Choosing operators to bound an observable: 8 electrons in 6 orbitals of formyl chloride with its C–H bond stretched to 1.50 Å

Formyl chloride (CHClO, SMILES O=CCl), with its C–H bond stretched from 1.10 to 1.50 Å. It lies in the xy plane. Bond lengths in Å: O–C 1.18. We keep 8 electrons in 6 localized RHF/6-31G orbitals, and freeze the other 24. Filled in the mean field: 1 = πz(O–C), 2 = p(O), 3 = σ(C–H), 4 = pz(Cl). Empty: 5 = σ*(C–H), 6 = πz*(O–C).

Let a_p and b_p remove an up and a down electron from orbital p, and E_pq = a_p†a_q + b_p†b_q. Then H = Σ h_pq E_pq + ½ Σ (pq|rs) (E_pq E_rs − δ_qr E_ps) is defined by these rounded integrals, with h_pq = h_qp and (pq|rs) = (qp|rs) = (rs|pq). Any others are set to zero. That can drop small repulsion integrals, apart from their mean field, which we add to h. With that and the rounding, this H is only a model of the active space. Energies are in millihartree.
h11 = −3421, h22 = −3427, h33 = −2979, h44 = −2372, h55 = −2425, h66 = −3006, h14 = −28, h16 = −155, h23 = −147, h25 = 108, h35 = −387, h46 = 186
(11|11) = 585, (11|22) = 576, (11|33) = 339, (11|44) = 228, (11|55) = 336, (11|66) = 529, (22|22) = 724, (22|33) = 293, (22|44) = 213, (22|55) = 307, (22|66) = 489, (33|33) = 590, (33|44) = 236, (33|55) = 550, (33|66) = 410, (44|44) = 513, (44|55) = 231, (44|66) = 268, (55|55) = 560, (55|66) = 393, (66|66) = 549
(12|12) = 26, (13|13) = 15, (14|14) = 5, (15|15) = 9, (16|16) = 164, (23|23) = 7, (25|25) = 30, (26|26) = 14, (35|35) = 156, (36|36) = 36, (46|46) = 22, (56|56) = 22
(11|14) = −13, (11|16) = 94, (11|23) = 23, (11|25) = −47, (11|35) = 84, (11|46) = −54, (22|14) = −23, (22|16) = 155, (22|23) = 23, (22|25) = −86, (22|35) = 58, (22|46) = −48, (33|14) = 17, (33|16) = −91, (33|25) = 47, (33|35) = 40, (33|46) = −34, (44|14) = 3, (44|16) = −36, (44|35) = 36, (44|46) = 53, (55|14) = 13, (55|16) = −70, (55|23) = −4, (55|25) = 46, (55|35) = −5, (55|46) = −31, (66|14) = 3, (66|23) = 22, (66|25) = −20, (66|35) = 115, (66|46) = −51
(12|15) = −3, (12|24) = −3, (12|26) = 16, (12|56) = −6, (13|15) = 10, (13|34) = 4, (13|36) = −22, (13|56) = −16, (14|16) = −28, (14|25) = 8, (14|35) = 7, (15|26) = −5, (15|34) = 3, (15|36) = −15, (15|56) = −12, (16|25) = −49, (16|35) = −38, (16|46) = −4, (23|25) = −3, (23|35) = 26, (23|46) = −3, (25|35) = −11, (25|46) = 3, (34|36) = −7, (34|56) = −4, (35|46) = −14, (36|45) = −3, (36|56) = 26, (45|56) = −3

E₀ is the lowest energy of this finite-basis H for 8 electrons with total spin 0. ⟨H⟩ is linear in the moments γ_pq = ⟨E_pq⟩ and Γ(pq|rs) = ⟨E_pq E_rs⟩ − δ_qr γ_ps, the spin-free one- and two-electron reduced density matrices (RDMs). As H is real, we can take the state to be real, with γ_pq = γ_qp and Γ(pq|rs) = Γ(rs|pq) = Γ(qp|sr). Minimizing ⟨H⟩ over all values of the moments that meet a chosen set of necessary conditions is a semidefinite program, and gives a lower bound (the variational 2-RDM method, or bootstrap).

Our operators are the excitations E_pq, the triplet excitations M_pq = √6 b_p†a_q, the singlet pairs S_pq = b_q a_p + b_p a_q, the triplet pairs T_pq = √6 a_q a_p, the hole pairs S† and T†, and c_p = √2 a_p and c†. The square roots only clear fractions. Averaging a state over all directions of its spin leaves γ and Γ unchanged, so we always do so, for trial states too. Then γ and Γ determine the averages of our operators' products. Normal ordering gives
⟨E_pq†E_rs⟩ = δ_pr γ_qs + Γ(qp|rs)
⟨M_pq†M_rs⟩ = 3δ_pr γ_qs − Γ(qp|rs) − 2Γ(qs|rp)
⟨S_pq†S_rs⟩ = Γ(pr|qs) + Γ(ps|qr)
For holes, add 2δ_pq w_rs + 2δ_rs w_pq − δ_ps w_rq − δ_rq w_ps to each Γ(pq|rs), where w = δ − γ.

The N-representability conditions that we impose are:
- Sum rules, two for the number of electrons and one for the total spin: Σ γ_pp = 8, Σ_r Γ(pq|rr) = 7γ_pq and Σ_r Γ(pr|rq) = −2γ_pq.
- Box bounds: 0 ≤ γ_pp ≤ 2, 0 ≤ Γ(pp|qq) ≤ 4, and any other γ is within ±1 and Γ within ±2.
- ⟨A†A⟩ ≥ 0 for each single operator A above.
- The square O†O has ⟨O†O⟩ ≥ 0 for every real combination O of the operators in a chosen basis, so that their moment matrix ⟨A†B⟩ is positive semidefinite. It has a block for each type of operator, and the constant 1 counts as type E. Complete blocks give the P (S, T), Q (S†, T†) and G (E, M) conditions.

This H is small enough to diagonalize, so we do that first. To make a trial state, we take the main kets of the exact lowest state, and optimize and round their amplitudes. This trial state, which we don't normalize, gives an upper bound. In its kets, pq creates the singlet pair a_p†b_q† + a_q†b_p†, and pp creates a_p†b_p†.
ψ = 200|11 22 33 44⟩ − 38|22 33 44 66⟩ − 29|11 22 44 55⟩ − 7|16 22 33 44⟩ + 7|16 25 33 44⟩ − 6|13 22 44 56⟩ + 6|22 44 55 66⟩ − 5|11 22 44 66⟩ − 5|11 23 44 55⟩ + 4|11 25 33 44⟩ − 4|11 33 44 55⟩ − 3|11 22 33 66⟩ − 3|11 22 35 44⟩ − 3|14 22 33 66⟩ + 3|25 33 44 66⟩ + 2|11 22 35 46⟩ − 2|11 33 44 66⟩ + 2|16 22 44 55⟩ + 2|22 35 44 66⟩ − |16 33 44 55⟩
Its energy is U ≈ −14618.755, and its correlation energy, counted from its first ket, is 67. The orbitals hold 1.92, 1.99, 1.95, 2.00, 0.05 and 0.08 electrons, each rounded separately. By the gap we mean U minus the lower bound, and by a gain or loss a rise or fall of the lower bound. We also solve with complete blocks beforehand, and use that bound and E₀ to judge our progress and decide when to stop.

We want to bound X = 0.5Γ(55|55) in the lowest state with this number and spin. It is the probability that orbital 5 holds two electrons, and is 0.022 in ψ. That lowest state has ⟨H⟩ ≤ U, so we add that to the conditions, and find the least and the greatest X that they allow. We start from 15 operators, and add 36 by a greedy search for the energy's bound. That gives this basis:
Complete blocks: T†
Block M: all but M12, M13, M14, M15, M24, M31, M34, M36, M42, M43, M45, M51, M54, M55, M62 and M63
Block S†: all but S15†, S23†, S24†, S34† and S45†

We first find the interval that complete blocks allow, so that we can stop if ours gets nearly as narrow. At each step we look for single operators or groups of up to three that would rule out the solution at either end, and shortlist them by cheap estimates that use ψ. We try each candidate by solving for both ends again, and keep the one that narrows the interval most per operator. Those that we show or work through are picked afterwards: the winner, the best for each end and for the energy, and a sample that favours the better ones. We give each with the lowest eigenvalue that its block would have at each end's solution, and with what it would gain for the energy's own lower bound. The ends are rounded outwards, and their rises and falls follow from the rounded ends. Choices are made before rounding, and ties or very near ties are broken arbitrarily. Gains, losses and computed bounds follow from the rounded gaps, so a very small gain or loss shows as zero. Moments, matrix entries, weights and other diagnostics are each rounded from unrounded values, so they can disagree in the last digits, or show as zero when small. Numbers are computed in floating point unless they are called proved. Proved bounds are also rounded outwards, and the proof rounds U up. By the minimizer we mean the optimal moments, taken near their analytic centre if they aren't unique.

Step 1. Now 0.000 ≤ X ≤ 0.245, and the gap is 88.9. We try 21 candidates, and show 6.
The solution with the greatest X has Γ(11|25) = 0.39 (0.07 in ψ; coefficient −94 in ⟨H⟩, counting every term with this moment) and γ55 = 0.51 (0.05 in ψ). For A = S15† and B = S12†,
⟨A†A⟩ = 2 − γ11 − γ55 + Γ(11|55) + Γ(15|51) = 0.04
⟨A†B⟩ = −γ25 + Γ(11|25) + Γ(12|51) = 0.20, ⟨B†B⟩ = 2 − γ11 − γ22 + Γ(11|22) + Γ(12|21) = 0.08
So O = A − 0.9B has ⟨O†O⟩ = −0.26, against 0.062 in ψ.
add | eigenvalue at the least X | at the greatest | rise of the least X | fall of the greatest | gain for the energy
M12, M45 | −0.66 | −0.66 | 0.000 | 0.006 | 2.2
M15 | −1.0 | −0.012 | 0.000 | 0.000 | 8.7
S15† | −0.37 | −0.26 | 0.000 | 0.027 | 6.2
S15†, S24†, S34† | −0.68 | −0.55 | 0.000 | 0.050 | 13.2
S15†, S34† | −0.60 | −0.45 | 0.000 | 0.044 | 10.7
S23† | −0.31 | −0.29 | 0.000 | 0.026 | 3.7
We keep S15†, which puts a singlet pair into πz(O–C) and σ*(C–H).

Step 2. Now 0.000 ≤ X ≤ 0.218, and the gap is 82.7. We try 23 candidates, and show 6.
The solution with the greatest X has Γ(35|66) = −0.27 (−0.01 in ψ; coefficient 230 in ⟨H⟩), Γ(55|66) = 0.31 (0.01 in ψ), Γ(33|66) = 0.35 (0.16 in ψ), γ66 = 0.23, Γ(36|63) = −0.07, Γ(36|65) = −0.09 and Γ(56|65) = −0.11. For O = M36 − 0.9 M56,
⟨O†O⟩ = [3γ66 − 2Γ(33|66) − Γ(36|63)] + 0.81[3γ66 − 2Γ(55|66) − Γ(56|65)] + 1.8[2Γ(35|66) + Γ(36|65)] = 0.06 + 0.15 − 1.13 = −0.92, against 0.17 in ψ.
add | at the least | at the greatest | rise | fall | energy
E12, E13, E45 | −0.088 | −0.16 | 0.000 | 0.005 | 0.9
M15 | −0.71 | −0.038 | 0.000 | 0.001 | 9.0
M36 | −0.74 | −0.56 | 0.000 | 0.019 | 10.9
M45 | −0.29 | −0.21 | 0.000 | 0.000 | 1.0
M51 | −0.41 | −0.12 | 0.000 | 0.007 | 4.4
S45† | −0.16 | −0.20 | 0.000 | 0.019 | 4.0
We keep M36, which moves an electron from πz*(O–C) to σ(C–H) and flips its spin.

Step 3. Now 0.000 ≤ X ≤ 0.199, and the gap is 71.8. We try 22 candidates, and show 9.
The solution with the greatest X has γ33 = 1.714 (1.95 in ψ), Γ(34|43) = −1.69 (−1.95 in ψ; coefficient 0 in ⟨H⟩), Γ(35|64) = 0.151 (−0.01 in ψ; coefficient −28 in ⟨H⟩), γ55 = 0.41, Γ(33|44) = 3.400, Γ(34|65) = 0.04, Γ(55|66) = 0.32 and Γ(56|65) = −0.16. For O = M43 + 0.4 M65,
⟨O†O⟩ = [3γ33 − 2Γ(33|44) − Γ(34|43)] + 0.16[3γ55 − 2Γ(55|66) − Γ(56|65)] − 0.8[Γ(34|65) + 2Γ(35|64)] = 0.032 + 0.120 − 0.274 = −0.122, against 0.032 in ψ.
add | at the least | at the greatest | rise | fall | energy
M12, M15, M45 | −0.90 | −0.36 | 0.000 | 0.003 | 8.2
M15 | −0.58 | −0.029 | 0.000 | 0.000 | 5.2
M42 | −0.068 | −0.052 | 0.000 | 0.000 | 0.0
M43 | −0.20 | −0.14 | 0.000 | 0.002 | 1.0
M51 | −0.14 | −0.12 | 0.000 | 0.004 | 2.4
S33, S55 | −0.18 | 0.39 | 0.000 | 0.000 | 3.4
S23† | −0.17 | −0.16 | 0.000 | 0.011 | 1.8
S24† | −0.39 | −0.30 | 0.000 | 0.008 | 3.5
S45† | −0.15 | −0.15 | 0.000 | 0.013 | 4.4
We keep S45†, which puts a singlet pair into pz(Cl) and σ*(C–H).

Step 4. Now 0.000 ≤ X ≤ 0.186, and the gap is 67.4. We try 24 candidates, and show 7.
The solution with the greatest X has Γ(22|33) = 3.24 (3.89 in ψ) and Γ(22|22) = 1.74 (1.99 in ψ). For A = S22†, B = S23† and C = S35†,
⟨A†A⟩ = 4 − 4γ22 + 2Γ(22|22) = 0.03
⟨A†B⟩ = −2γ23 + 2Γ(22|23) = −0.15, ⟨B†B⟩ = 2 − γ22 − γ33 + Γ(22|33) + Γ(23|32) = 0.13
⟨A†C⟩ = 2Γ(23|25) = −0.01, ⟨B†C⟩ = −γ25 + Γ(23|35) + Γ(25|33) = −0.10, ⟨C†C⟩ = 2 − γ33 − γ55 + Γ(33|55) + Γ(35|53) = 0.02
So O = A + B + 0.8C has ⟨O†O⟩ = −0.30, against 0.005 in ψ.
add | at the least | at the greatest | rise | fall | energy
E16, E35, E53 | −0.054 | −0.30 | 0.000 | 0.011 | 4.6
E16, E53, E61 | 0.0009 | −0.25 | 0.000 | 0.016 | 2.0
M12, M13, M45 | −0.65 | −0.26 | 0.000 | 0.002 | 4.1
M15 | −0.56 | −0.034 | 0.000 | 0.001 | 5.7
M62 | 0.0091 | −0.00061 | 0.000 | 0.000 | 1.0
S23† | −0.18 | −0.14 | 0.000 | 0.009 | 2.2
S34† | −0.36 | −0.14 | 0.000 | 0.005 | 1.8
We keep S23†, which puts a singlet pair into p(O) and σ(C–H).

Step 5. Now 0.000 ≤ X ≤ 0.177, and the gap is 65.2. We try 23 candidates, and show 9.
The solution with the greatest X has Γ(16|35) = 0.76 (0.06 in ψ; coefficient −76 in ⟨H⟩), γ11 = 1.83, γ33 = 1.72, γ66 = 0.20, Γ(16|16) = −0.51, Γ(16|53) = 0.13, Γ(16|61) = −0.03 and Γ(35|53) = −0.09. For O = E16 − 0.4 E53 + 0.3 E61,
⟨O†O⟩ = [γ66 + Γ(16|61)] + 0.16[γ33 + Γ(35|53)] + 0.09[γ11 + Γ(16|61)] − 0.8Γ(16|35) + 0.6Γ(16|16) − 0.24Γ(16|53) = 0.17 + 0.26 + 0.16 − 0.61 − 0.31 − 0.03 = −0.36, against 0.31 in ψ.
add | at the least | at the greatest | rise | fall | energy
E16, E35, E53 | −0.067 | −0.36 | 0.000 | 0.011 | 4.2
E16, E35, E61 | −0.094 | −0.29 | 0.000 | 0.009 | 5.3
E16, E53, E61 | −0.015 | −0.28 | 0.000 | 0.018 | 2.2
M15 | −0.51 | −0.020 | 0.000 | 0.000 | 4.8
M24 | 0.0076 | −0.0067 | 0.000 | 0.000 | 0.1
M31 | −0.017 | −0.084 | 0.000 | 0.004 | 3.8
M62 | −0.032 | −0.12 | 0.000 | 0.000 | 1.2
S25, S55 | −0.13 | 0.28 | 0.000 | 0.000 | 0.2
S34† | −0.32 | −0.11 | 0.000 | 0.004 | 2.0
We keep E16, E53 and E61.

Step 6. Now 0.000 ≤ X ≤ 0.159, and the gap is 63.0. We try 24 candidates, and show 10.
The solution with the least X has Γ(22|55) = 0.40 (0.10 in ψ), Γ(12|54) = −0.181 (0.00 in ψ; coefficient 0 in ⟨H⟩), Γ(14|52) = −0.20 (0.00 in ψ; coefficient 16 in ⟨H⟩), γ44 = 1.92, γ55 = 0.310, Γ(11|44) = 3.38, Γ(14|41) = −1.68 and Γ(25|52) = −0.09. For O = M25 − 0.7 M14,
⟨O†O⟩ = [3γ55 − 2Γ(22|55) − Γ(25|52)] + 0.49[3γ44 − 2Γ(11|44) − Γ(14|41)] + 1.4[2Γ(12|54) + Γ(14|52)] = 0.22 + 0.33 − 0.79 = −0.24, against 0.12 in ψ.
add | at the least | at the greatest | rise | fall | energy
E22, E25, E52 | −0.31 | −0.30 | 0.000 | 0.029 | 13.6
E25, E35, E52 | −0.31 | −0.29 | 0.000 | 0.040 | 21.8
E35 | −0.20 | −0.16 | 0.000 | 0.003 | 6.5
E46 | −0.12 | −0.092 | 0.000 | 0.007 | 4.7
E52 | −0.10 | −0.17 | 0.000 | 0.023 | 9.0
M13 | 0.0073 | −0.14 | 0.000 | 0.001 | 1.5
M14 | −0.29 | −0.039 | 0.000 | 0.001 | 0.9
M15 | −0.54 | −0.091 | 0.000 | 0.002 | 8.7
M31 | −0.0077 | −0.065 | 0.000 | 0.004 | 3.2
M51 | −0.15 | −0.10 | 0.000 | 0.004 | 2.5
We keep E52, which moves an electron from p(O) to σ*(C–H).

Step 7. Now 0.0000 ≤ X ≤ 0.1351, and the gap is 54.0. We try 24 candidates, and show 5.
The solution with the greatest X has Γ(33|44) = 3.51 (3.90 in ψ) and Γ(35|46) = 0.35 (0.04 in ψ; coefficient −28 in ⟨H⟩). For A = S34†, B = S15† and C = S56†,
⟨A†A⟩ = 2 − γ33 − γ44 + Γ(33|44) + Γ(34|43) = 0.01
⟨A†B⟩ = Γ(13|54) + Γ(14|53) = −0.08, ⟨B†B⟩ = 2 − γ11 − γ55 + Γ(11|55) + Γ(15|51) = 0.11
⟨A†C⟩ = Γ(35|46) + Γ(36|45) = 0.26, ⟨B†C⟩ = −γ16 + Γ(15|56) + Γ(16|55) = 0.20, ⟨C†C⟩ = 2 − γ55 − γ66 + Γ(55|66) + Γ(56|65) = 1.60
So O = A + 0.6B − 0.2C has ⟨O†O⟩ = −0.13, against 0.084 in ψ.
add | at the least | at the greatest | rise | fall | energy
E11 | −0.070 | −0.035 | 0.0000 | 0.0046 | 3.6
E44 | −0.058 | −0.026 | 0.0000 | 0.0038 | 3.2
M15 | −0.64 | −0.21 | 0.0000 | 0.0028 | 9.8
S24† | −0.33 | −0.16 | 0.0000 | 0.0048 | 1.4
S34† | −0.29 | −0.12 | 0.0000 | 0.0059 | 2.3
We keep S34†, which puts a singlet pair into σ(C–H) and pz(Cl).

Step 8. Now 0.0000 ≤ X ≤ 0.1292, and the gap is 51.7. We try 27 candidates, and show 8.
The solution with the greatest X has Γ(16|53) = 0.22 (−0.01 in ψ; coefficient −76 in ⟨H⟩), Γ(35|35) = −0.54 (−0.28 in ψ; coefficient 156 in ⟨H⟩), γ33 = 1.76, γ55 = 0.28, γ66 = 0.20, Γ(16|35) = 0.20, Γ(16|61) = −0.02 and Γ(35|53) = −0.06. For O = E35 − 0.8 E16 + 0.4 E53,
⟨O†O⟩ = [γ55 + Γ(35|53)] + 0.64[γ66 + Γ(16|61)] + 0.16[γ33 + Γ(35|53)] − 1.6Γ(16|53) + 0.8Γ(35|35) − 0.64Γ(16|35) = 0.22 + 0.12 + 0.27 − 0.35 − 0.43 − 0.13 = −0.30, against 0.17 in ψ.
add | at the least | at the greatest | rise | fall | energy
E25 | −0.074 | −0.025 | 0.0000 | 0.0003 | 1.1
E35 | −0.16 | −0.29 | 0.0000 | 0.0071 | 6.3
E41 | −0.032 | −0.019 | 0.0000 | 0.0020 | 1.0
E44 | −0.058 | −0.026 | 0.0000 | 0.0037 | 3.3
E55, E66 | −0.37 | −0.0028 | 0.0000 | 0.0001 | 6.4
E66 | −0.037 | −0.00022 | 0.0000 | 0.0000 | 2.3
M15 | −0.63 | −0.25 | 0.0000 | 0.0030 | 10.0
S35, S66 | 0.10 | −0.061 | 0.0000 | 0.0017 | 0.0
We keep E35, which moves an electron from σ*(C–H) to σ(C–H).

Step 9. Now 0.0000 ≤ X ≤ 0.1221, and the gap is 45.4. We try 23 candidates, and show 8.
The solution with the least X has Γ(16|55) = 0.30 (0.00 in ψ; coefficient −140 in ⟨H⟩), Γ(55|66) = 0.39 (0.01 in ψ), Γ(11|55) = 0.47 (0.10 in ψ), γ55 = 0.29, Γ(15|51) = −0.14, Γ(15|56) = 0.07 and Γ(56|65) = 0.00. For O = M15 + M65,
⟨O†O⟩ = [3γ55 − 2Γ(11|55) − Γ(15|51)] + [3γ55 − 2Γ(55|66) − Γ(56|65)] − 2[Γ(15|56) + 2Γ(16|55)] = 0.07 + 0.09 − 1.34 = −1.18, against 0.16 in ψ.
add | at the least | at the greatest | rise | fall | energy
E11 | −0.076 | −0.041 | 0.0000 | 0.0056 | 4.0
E11, E25, E55 | −0.50 | −0.22 | 0.0000 | 0.0232 | 16.9
E25 | −0.13 | −0.13 | 0.0000 | 0.0135 | 8.1
M13 | −0.018 | −0.10 | 0.0000 | 0.0035 | 0.5
M14 | −0.29 | −0.048 | 0.0000 | 0.0010 | 0.5
M15 | −0.63 | −0.18 | 0.0000 | 0.0028 | 8.8
M51 | −0.24 | −0.080 | 0.0000 | 0.0028 | 2.6
S24† | −0.37 | −0.14 | 0.0000 | 0.0025 | 1.5
We keep E25, which moves an electron from σ*(C–H) to p(O).

Step 10. Now 0.0000 ≤ X ≤ 0.1086, and the gap is 37.3. We try 26 candidates, and show 9.
The solution with the least X has Γ(55|66) = 0.39 (0.01 in ψ) and Γ(16|55) = 0.29 (0.00 in ψ; coefficient −140 in ⟨H⟩). For A = M56, B = M26 and C = M51,
⟨A†A⟩ = 3γ66 − 2Γ(55|66) − Γ(56|65) = 0.32
⟨A†B⟩ = −2Γ(25|66) − Γ(26|65) = −0.05, ⟨B†B⟩ = 3γ66 − 2Γ(22|66) − Γ(26|62) = 0.26
⟨A†C⟩ = 3γ16 − Γ(15|56) − 2Γ(16|55) = −1.23, ⟨B†C⟩ = −Γ(15|26) − 2Γ(16|25) = −0.68, ⟨C†C⟩ = 3γ11 − 2Γ(11|55) − Γ(15|51) = 4.57
So O = A + 0.7B + 0.4C has ⟨O†O⟩ = −0.26, against 0.93 in ψ.
add | at the least | at the greatest | rise | fall | energy
1 | −0.084 | −0.038 | 0.0000 | 0.0067 | 4.4
E22 | −0.15 | −0.062 | 0.0000 | 0.0096 | 5.3
E22, E33, E55 | −0.43 | −0.15 | 0.0000 | 0.0217 | 17.7
E22, E55 | −0.43 | −0.14 | 0.0000 | 0.0109 | 8.4
E66 | −0.052 | −0.0062 | 0.0000 | 0.0003 | 1.3
M12, M45 | −0.48 | −0.18 | 0.0000 | 0.0033 | 1.5
M13 | −0.019 | −0.10 | 0.0000 | 0.0039 | 0.7
M15 | −0.60 | −0.19 | 0.0000 | 0.0047 | 7.1
M51 | −0.20 | −0.038 | 0.0000 | 0.0017 | 1.2
We keep E22, which counts the electrons in p(O).

Step 11. Now 0.0000 ≤ X ≤ 0.0990, and the gap is 32.0. We try 27 candidates, and show 10.
The solution with the least X has Γ(35|55) = 0.12 (0.01 in ψ; coefficient −10 in ⟨H⟩), Γ(55|55) = 0 (0.04 in ψ), Γ(33|33) = 1.77, Γ(33|35) = 0.01, Γ(33|55) = 0.20, Γ(35|35) = −0.38 and Γ(35|53) = −0.10. For O = S55 − 0.6 S35 + 0.2 S33,
⟨O†O⟩ = 2Γ(55|55) + 0.36[Γ(33|55) + Γ(35|53)] + 0.08Γ(33|33) − 2.4Γ(35|55) + 0.8Γ(35|35) − 0.48Γ(33|35) = 0.00 + 0.04 + 0.14 − 0.29 − 0.30 + 0.00 = −0.41, against 0.024 in ψ.
add | at the least | at the greatest | rise | fall | energy
1 | −0.033 | −0.024 | 0.0000 | 0.0081 | 2.0
E14 | −0.095 | −0.046 | 0.0000 | 0.0018 | 0.5
E15, E36, E56 | 0.0033 | −0.076 | 0.0000 | 0.0025 | 1.3
E33 | −0.023 | −0.0075 | 0.0000 | 0.0004 | 0.8
E46 | −0.10 | −0.093 | 0.0000 | 0.0050 | 2.3
M15 | −0.57 | −0.26 | 0.0000 | 0.0050 | 5.7
M45 | −0.13 | −0.011 | 0.0000 | 0.0001 | 0.1
M51 | −0.067 | −0.022 | 0.0000 | 0.0012 | 0.4
S33, S35, S55 | −0.31 | 0.0003 | 0.0000 | 0.0000 | 9.5
S33, S55 | −0.16 | 0.17 | 0.0000 | 0.0000 | 5.6
We keep the constant.

Step 12. Now 0.0000 ≤ X ≤ 0.0909, and the gap is 30.0. We try 25 candidates, and show 8.
The solution with the greatest X has Γ(35|46) = 0.23 (0.04 in ψ; coefficient −28 in ⟨H⟩), Γ(35|35) = −0.47 (−0.28 in ψ; coefficient 156 in ⟨H⟩), Γ(46|64) = −0.125 (−0.08 in ψ; coefficient 22 in ⟨H⟩), γ33 = 1.81, γ55 = 0.21, γ66 = 0.139, Γ(35|53) = −0.03 and Γ(35|64) = 0.021. For O = E46 − 0.6 E35 − 0.3 E53,
⟨O†O⟩ = [γ66 + Γ(46|64)] + 0.36[γ55 + Γ(35|53)] + 0.09[γ33 + Γ(35|53)] − 1.2Γ(35|64) − 0.6Γ(35|46) + 0.36Γ(35|35) = 0.014 + 0.065 + 0.160 − 0.025 − 0.138 − 0.169 = −0.093, against 0.075 in ψ.
add | at the least | at the greatest | rise | fall | energy
E14 | −0.10 | −0.064 | 0.0000 | 0.0027 | 0.6
E15, E56 | 0.0014 | −0.063 | 0.0000 | 0.0019 | 0.9
E46 | −0.11 | −0.089 | 0.0000 | 0.0044 | 2.3
E46, E55, E66 | −0.34 | −0.10 | 0.0000 | 0.0052 | 7.8
E55 | −0.19 | −0.00016 | 0.0000 | 0.0000 | 2.0
M15 | −0.55 | −0.27 | 0.0000 | 0.0040 | 4.8
S35, S66 | 0.052 | −0.064 | 0.0000 | 0.0029 | 0.0
S24† | −0.35 | −0.20 | 0.0000 | 0.0035 | 1.4
We keep E46, which moves an electron from πz*(O–C) to pz(Cl).

Step 13. Now 0.0000 ≤ X ≤ 0.0865, and the gap is 27.67. We try 25 candidates, and show 10.
The solution with the greatest X has Γ(36|56) = −0.08 (0.00 in ψ; coefficient 52 in ⟨H⟩) and Γ(55|66) = 0.12 (0.01 in ψ). For A = M36, B = M65 and C = M12,
⟨A†A⟩ = 3γ66 − 2Γ(33|66) − Γ(36|63) = 0.1584
⟨A†B⟩ = −3Γ(36|56) = 0.2336, ⟨B†B⟩ = 3γ55 − 2Γ(55|66) − Γ(56|65) = 0.382
⟨A†C⟩ = −Γ(12|63) − 2Γ(13|62) = −0.038, ⟨B†C⟩ = −Γ(12|56) − 2Γ(16|52) = 0.070, ⟨C†C⟩ = 3γ22 − 2Γ(11|22) − Γ(12|21) = 0.311
So O = A − 0.7B + 0.3C has ⟨O†O⟩ = −0.0057, against 0.088 in ψ.
add | at the least | at the greatest | rise | fall | energy
E11 | −0.0041 | −0.013 | 0.0000 | 0.0019 | 0.49
E33, E55, E66 | −0.31 | −0.036 | 0.0000 | 0.0125 | 16.21
E41 | −0.031 | −0.012 | 0.0000 | 0.0025 | 0.81
M12 | 0.0023 | −0.014 | 0.0000 | 0.0005 | 0.25
M14 | −0.34 | −0.13 | 0.0000 | 0.0018 | 0.30
M15 | −0.53 | −0.25 | 0.0000 | 0.0040 | 4.84
M45 | −0.073 | −0.025 | 0.0000 | 0.0002 | 0.01
M51 | −0.052 | −0.015 | 0.0000 | 0.0004 | 0.38
S16, S33, S55 | −0.33 | −0.15 | 0.0003 | 0.0027 | 9.32
S33, S55 | −0.16 | 0.10 | 0.0000 | 0.0000 | 6.63
We keep E33, E55 and E66.

Step 14. Now 0.0000 ≤ X ≤ 0.0740, and the gap is 11.46. We try 22 candidates, and show 10.
The solution with the greatest X has Γ(15|65) = 0.125 (0.00 in ψ; coefficient −24 in ⟨H⟩), Γ(11|55) = 0.25 (0.10 in ψ), γ55 = 0.16, γ66 = 0.11, Γ(15|51) = −0.13, Γ(55|66) = 0.07 and Γ(56|65) = −0.03. For O = M15 + 0.9 M56,
⟨O†O⟩ = [3γ55 − 2Γ(11|55) − Γ(15|51)] + 0.81[3γ66 − 2Γ(55|66) − Γ(56|65)] − 5.4Γ(15|65) = 0.11 + 0.18 − 0.68 = −0.39, against 0.20 in ψ.
add | at the least | at the greatest | rise | fall | energy
E14 | −0.12 | −0.056 | 0.0000 | 0.0019 | 0.78
E41 | −0.023 | −0.0058 | 0.0000 | 0.0012 | 0.56
E64 | −0.011 | −0.0048 | 0.0000 | 0.0009 | 0.76
M12, M45 | −0.39 | −0.19 | 0.0000 | 0.0022 | 0.86
M13 | −0.0024 | −0.052 | 0.0000 | 0.0017 | 0.23
M15 | −0.31 | −0.25 | 0.0000 | 0.0034 | 1.78
M31 | 0.0009 | −0.0078 | 0.0000 | 0.0005 | 0.02
M54 | −0.0050 | −0.010 | 0.0000 | 0.0004 | 0.11
S16, S33, S55 | −0.28 | −0.17 | 0.0039 | 0.0036 | 2.13
S24† | −0.29 | −0.16 | 0.0000 | 0.0025 | 0.95
We keep M15, which moves an electron from σ*(C–H) to πz(O–C) and flips its spin.

Step 15. Now 0.0000 ≤ X ≤ 0.0706, and the gap is 9.68. We try 25 candidates, and show 8.
The solution with the greatest X has Γ(14|52) = −0.10 (0.00 in ψ; coefficient 16 in ⟨H⟩) and Γ(12|54) = −0.09 (0.00 in ψ; coefficient 0 in ⟨H⟩). For A = S24† and B = S15†,
⟨A†A⟩ = 2 − γ22 − γ44 + Γ(22|44) + Γ(24|42) = 0.00
⟨A†B⟩ = Γ(12|54) + Γ(14|52) = −0.19, ⟨B†B⟩ = 2 − γ11 − γ55 + Γ(11|55) + Γ(15|51) = 0.06
So O = A + 0.9B has ⟨O†O⟩ = −0.29, against 0.060 in ψ.
add | at the least | at the greatest | rise | fall | energy
E14 | −0.12 | −0.066 | 0.0000 | 0.0024 | 0.77
E64 | −0.010 | −0.0056 | 0.0000 | 0.0012 | 0.79
M14 | −0.35 | −0.17 | 0.0000 | 0.0023 | 0.77
M51 | −0.00018 | −0.018 | 0.0000 | 0.0007 | 0.09
S11, S35, S66 | 0.0003 | −0.085 | 0.0000 | 0.0044 | 0.63
S33, S35, S66 | 0.019 | −0.054 | 0.0000 | 0.0028 | 0.20
S33, S55 | −0.058 | 0.077 | 0.0036 | 0.0000 | 0.00
S24† | −0.28 | −0.18 | 0.0000 | 0.0033 | 1.03
We keep S24†, which puts a singlet pair into p(O) and pz(Cl).

Step 16. Now 0.0000 ≤ X ≤ 0.0673, and the gap is 8.65. We try 25 candidates, and show 8.
The solution with the least X has Γ(55|55) = 0 (0.04 in ψ), Γ(33|33) = 1.95 and Γ(35|35) = −0.22. For O = S55 + 0.1 S33,
⟨O†O⟩ = 2Γ(55|55) + 0.02Γ(33|33) + 0.4Γ(35|35) = 0.000 + 0.039 − 0.088 = −0.049, against 0.015 in ψ.
add | at the least | at the greatest | rise | fall | energy
E11, E44, E64 | −0.014 | −0.0051 | 0.0002 | 0.0014 | 0.70
E23 | −0.00053 | −0.0013 | 0.0000 | 0.0002 | 0.04
E64 | −0.0076 | −0.0028 | 0.0000 | 0.0009 | 0.54
M13 | −0.00053 | −0.016 | 0.0000 | 0.0002 | 0.04
M31 | −0.0020 | −0.0043 | 0.0000 | 0.0002 | 0.00
S11, S35, S66 | −0.00072 | −0.078 | 0.0000 | 0.0042 | 0.62
S33, S46, S55 | −0.17 | 0.029 | 0.0045 | 0.0000 | 0.01
S33, S55 | −0.050 | 0.070 | 0.0044 | 0.0000 | 0.00
We keep S33 and S55.

Step 17. Now 0.0044 ≤ X ≤ 0.0673, and the gap is 8.65. We try 28 candidates, and show 8.
The solution with the least X has Γ(15|65) = 0.023 (0.000 in ψ; coefficient −24 in ⟨H⟩), Γ(55|55) = 0.009 (0.04 in ψ), Γ(11|66) = 0.034 and Γ(16|61) = −0.004. For O = S55 − 0.9 S16,
⟨O†O⟩ = 2Γ(55|55) + 0.81[Γ(11|66) + Γ(16|61)] − 3.6Γ(15|65) = 0.018 + 0.024 − 0.083 = −0.041, against 0.10 in ψ.
add | at the least | at the greatest | rise | fall | energy
E15, E45, E56 | −0.028 | −0.015 | 0.0002 | 0.0000 | 0.06
E23 | −0.00090 | −0.0013 | 0.0001 | 0.0002 | 0.04
E41 | −0.00050 | −0.00073 | 0.0001 | 0.0001 | 0.01
E64 | −0.0071 | −0.0028 | 0.0006 | 0.0009 | 0.54
M12 | −0.011 | −0.0026 | 0.0002 | 0.0000 | 0.03
S11, S35, S66 | −0.044 | −0.14 | 0.0007 | 0.0074 | 1.36
S16 | −0.032 | −0.017 | 0.0004 | 0.0002 | 0.28
S35, S66 | −0.0075 | −0.074 | 0.0005 | 0.0035 | 0.30
We keep S11, S35 and S66.

We have added 24 operators. We stop here to keep the program small. A greedy search for the energy's bound, in which we allow larger groups, would have added the constant, E11, E16, E22, E25, E33, E35, E46, E52, E53, E55, E61, E64, E66, M14, M15, M31, M36, M51, M63, S15†, S23†, S24† and S34† instead.
basis | least X | greatest X | energy's gap
chosen for X | 0.005 | 0.060 | 7.29
chosen for the energy | 0.000 | 0.064 | 7.57
complete | 0.009 | 0.050 | 4.18

For a proof, we bound H + fX from below with our basis, where 1/|f| is about the multiplier of the energy condition at each end. The certificates, rounded to rational numbers and verified in exact arithmetic, prove that in every state with this number and spin:
⟨H⟩ + 1200X ≥ −14612.6, so ⟨H⟩ ≤ −14618.7 gives X ≥ 0.005.
⟨H⟩ − 350X ≥ −14639.8, so ⟨H⟩ ≤ −14618.7 gives X ≤ 0.061.
So we have proved 0.005 ≤ X ≤ 0.061 in the lowest state of this H with this number and spin. The exact state from our earlier diagonalization has X ≈ 0.022.